Testing a local energy checked on a grid for a Morse-like well

(a) A particle on the line has H = −d²/dx² + V with V = e^(−4x) − 6e^(−x) (ħ²/2m = 1). E₀ is its lowest energy. Put y = e^(−x) > 0, so that y′ = −y and V = y⁴ − 6y. Let C be the least value of Hξ/ξ at y = 1/2, 1, 3/2 and 2, where ξ > 0 has −ξ′/ξ = 2 − 2y. Prove or refute the claim E₀ ≥ C.
(b) As in (a), with V = 2e^(−4x) − 6e^(−x) (which becomes 2y⁴ − 6y) and −ξ′/ξ = 3 − 4y.
(c) As in (a), with V = 9e^(−4x) − 6e^(−x) (which becomes 9y⁴ − 6y) and −ξ′/ξ = 3 − 6y.

Bounds are rounded outwards (lower ones down, upper ones up). Gaps and percentages come from the rounded numbers as printed.

(a) The local energy is y⁴ − 6y + 2y − (4y² − 8y + 4) = y⁴ − 4y² + 4y − 4, with the values
  y = 1/2: 1/16 − 1 + 2 − 4 = −47/16
  y = 1: 1 − 4 + 4 − 4 = −3
  y = 3/2: 81/16 − 9 + 6 − 4 = −31/16
  y = 2: 16 − 16 + 8 − 4 = 4
so C = −3. But as y → 0 it tends to −4, which is lower, so Barta's inequality with ξ does not give C.

For real W(x), integrating ‖ψ′ + Wψ‖² by parts gives H = A†A + U, with A = d/dx + W and U = V + W′ − W². As A†A ≥ 0, E₀ ≥ inf U, and a number lies under U if the difference can be written with no negative term. With W = ky² + by + a, U = (1 − k²)y⁴ − 2bky³ − (2ak + b² + 2k)y² − (2ab + b + 6)y − a², and inf U is largest near a = 1.50, b = −1.16 and k = −0.747. For W = −3y²/4 − 23y/20 + 3/2,
  W′ = 3y²/2 + 23y/20 and W² = 9y⁴/16 + 69y³/40 − 371y²/400 − 69y/20 + 9/4
  U = 7y⁴/16 − 69y³/40 + 971y²/400 − 7y/5 − 9/4
  U + 127/50 = (y − 7/5)²[(7/16)(y − 4/7)² + 3/616] + (49/2200)(y − 1/7)² ≥ 0
so E₀ ≥ −127/50 = −2.54. That exceeds C, so the claim is true here.

Upper bound. The mean energy of any trial state is at least E₀. Take ψ = φ = y² e^(−5y/2), so that ψ′/φ = 5y/2 − 2. Averaging over the normalized φ², ⟨yⁿ⁺¹⟩/⟨yⁿ⟩ = (n + 4)/5, so ⟨y⟩ = 4/5, ⟨y²⟩ = 4/5 and ⟨y⁴⟩ = 168/125. Then
  kinetic = ⟨25y²/4 − 10y + 4⟩ = 5 − 8 + 4 = 1
  potential = ⟨y⁴ − 6y⟩ = 168/125 − 24/5 = −432/125
and E₀ ≤ 1 − 432/125 = −307/125 = −2.456.

A more flexible state does better. Take ψ = (1 − y/4)φ with φ = y² e^(−9y/4), so that ψ′/φ = −9y²/16 + 3y − 2. Averaging over the normalized φ², ⟨yⁿ⁺¹⟩/⟨yⁿ⟩ = 2(n + 4)/9, so ⟨y⟩ = 8/9, ⟨y²⟩ = 80/81, ⟨y³⟩ = 320/243, ⟨y⁴⟩ = 4480/2187, ⟨y⁵⟩ = 71680/19683 and ⟨y⁶⟩ = 143360/19683. Then
  norm = ⟨y²/16 − y/2 + 1⟩ = 5/81 − 4/9 + 1 = 50/81
  kinetic = ⟨81y⁴/256 − 27y³/8 + 45y²/4 − 12y + 4⟩ = 35/54 − 40/9 + 100/9 − 32/3 + 4 = 35/54
  potential = ⟨y⁶/16 − y⁵/2 + y⁴ − 3y³/8 + 3y² − 6y⟩ = 8960/19683 − 35840/19683 + 4480/2187 − 40/81 + 80/27 − 16/3 = −14312/6561
and E₀ ≤ (35/54 − 14312/6561)/(50/81) = −20119/8100 < −2.483.

So −2.540 ≤ E₀ ≤ −2.483, a gap of 2.3% of the binding energy. Numerically (uncertified) E₀ ≈ −2.5030. On the same scale the lower bound misses it by 1.5%, and the upper bounds −2.456 and −2.483 by 1.9% and 0.80%. C = −3 lies below the numerical E₀ by 20% of that scale.

(b) The local energy is 2y⁴ − 6y + 4y − (16y² − 24y + 9) = 2y⁴ − 16y² + 22y − 9, with the values
  y = 1/2: 1/8 − 4 + 11 − 9 = −15/8
  y = 1: 2 − 16 + 22 − 9 = −1
  y = 3/2: 81/8 − 36 + 33 − 9 = −15/8
  y = 2: 32 − 64 + 44 − 9 = 3
so C = −15/8 = −1.875. But as y → 0 it tends to −9, which is lower, so Barta's inequality with ξ does not give C.

With W = ky² + by + a, U = (2 − k²)y⁴ − 2bky³ − (2ak + b² + 2k)y² − (2ab + b + 6)y − a², and inf U is largest near a = 1.27, b = −1.33 and k = −1.04. For W = −y² − 7y/5 + 13/10,
  W′ = 2y² + 7y/5 and W² = y⁴ + 14y³/5 − 16y²/25 − 91y/25 + 169/100
  U = y⁴ − 14y³/5 + 66y²/25 − 24y/25 − 169/100
  U + 91/50 = y⁴ − 14y³/5 + 66y²/25 − 24y/25 + 13/100 = (y² − 7y/5 + 1/3)² + (1/75)(y − 1)² + 1/180 ≥ 0
so E₀ ≥ −91/50 = −1.82. That exceeds C, so the claim is true here.

Upper bound. Take ψ = φ = y² e^(−10y/3), so that ψ′/φ = 10y/3 − 2. Averaging over the normalized φ², ⟨yⁿ⁺¹⟩/⟨yⁿ⟩ = 3(n + 4)/20, so ⟨y⟩ = 3/5, ⟨y²⟩ = 9/20 and ⟨y⁴⟩ = 1701/4000. Then
  kinetic = ⟨100y²/9 − 40y/3 + 4⟩ = 5 − 8 + 4 = 1
  potential = ⟨2y⁴ − 6y⟩ = 1701/2000 − 18/5 = −5499/2000
and E₀ ≤ 1 − 5499/2000 = −3499/2000 < −1.749.

So −1.820 ≤ E₀ ≤ −1.749, a gap of 4.0% of the binding energy. Numerically (uncertified) E₀ ≈ −1.7866. On the same scale the lower bound misses it by 1.9%, and the upper by 2.1%. C = −1.875 lies below the numerical E₀ by 4.9% of that scale.

(c) The local energy is 9y⁴ − 6y + 6y − (36y² − 36y + 9) = 9y⁴ − 36y² + 36y − 9, with the values
  y = 1/2: 9/16 − 9 + 18 − 9 = 9/16
  y = 1: 9 − 36 + 36 − 9 = 0
  y = 3/2: 729/16 − 81 + 54 − 9 = 153/16
  y = 2: 144 − 144 + 72 − 9 = 63
so C = 0. But as y → 0 it tends to −9, which is lower, so Barta's inequality with ξ does not give C.

Take ψ = φ = y^(3/2) e^(−9y/2), so that ψ′/φ = 9y/2 − 3/2. Averaging over the normalized φ², ⟨yⁿ⁺¹⟩/⟨yⁿ⟩ = (n + 3)/9, so ⟨y⟩ = 1/3, ⟨y²⟩ = 4/27 and ⟨y⁴⟩ = 40/729. Then
  kinetic = ⟨81y²/4 − 27y/2 + 9/4⟩ = 3 − 9/2 + 9/4 = 3/4
  potential = ⟨9y⁴ − 6y⟩ = 40/81 − 2 = −122/81
and E₀ ≤ 3/4 − 122/81 = −245/324 < −0.756. That is less than C, so the claim is false.

A valid lower bound. With W = ky² + by + a, U = (9 − k²)y⁴ − 2bky³ − (2ak + b² + 2k)y² − (2ab + b + 6)y − a², and inf U is largest near a = 0.856, b = −1.82 and k = −2.15. For W = −11y²/5 − 44y/25 + 21/25,
  W′ = 22y²/5 + 44y/25 and W² = 121y⁴/25 + 968y³/125 − 374y²/625 − 1848y/625 + 441/625
  U = 104y⁴/25 − 968y³/125 + 3124y²/625 − 802y/625 − 441/625
  U + 41/50 = (y − 7/10)²[(104/25)(y − 3/13)² + 178/40625] + (144/3125)(y − 17/60)² ≥ 0
so E₀ ≥ −41/50 = −0.82.

So −0.820 ≤ E₀ ≤ −0.756, a gap of 8.0% of the binding energy. Numerically (uncertified) E₀ ≈ −0.7987. On the same scale the lower bound misses it by 2.7%, and the upper by 5.3%. C = 0 lies above the numerical E₀ by 100% of that scale.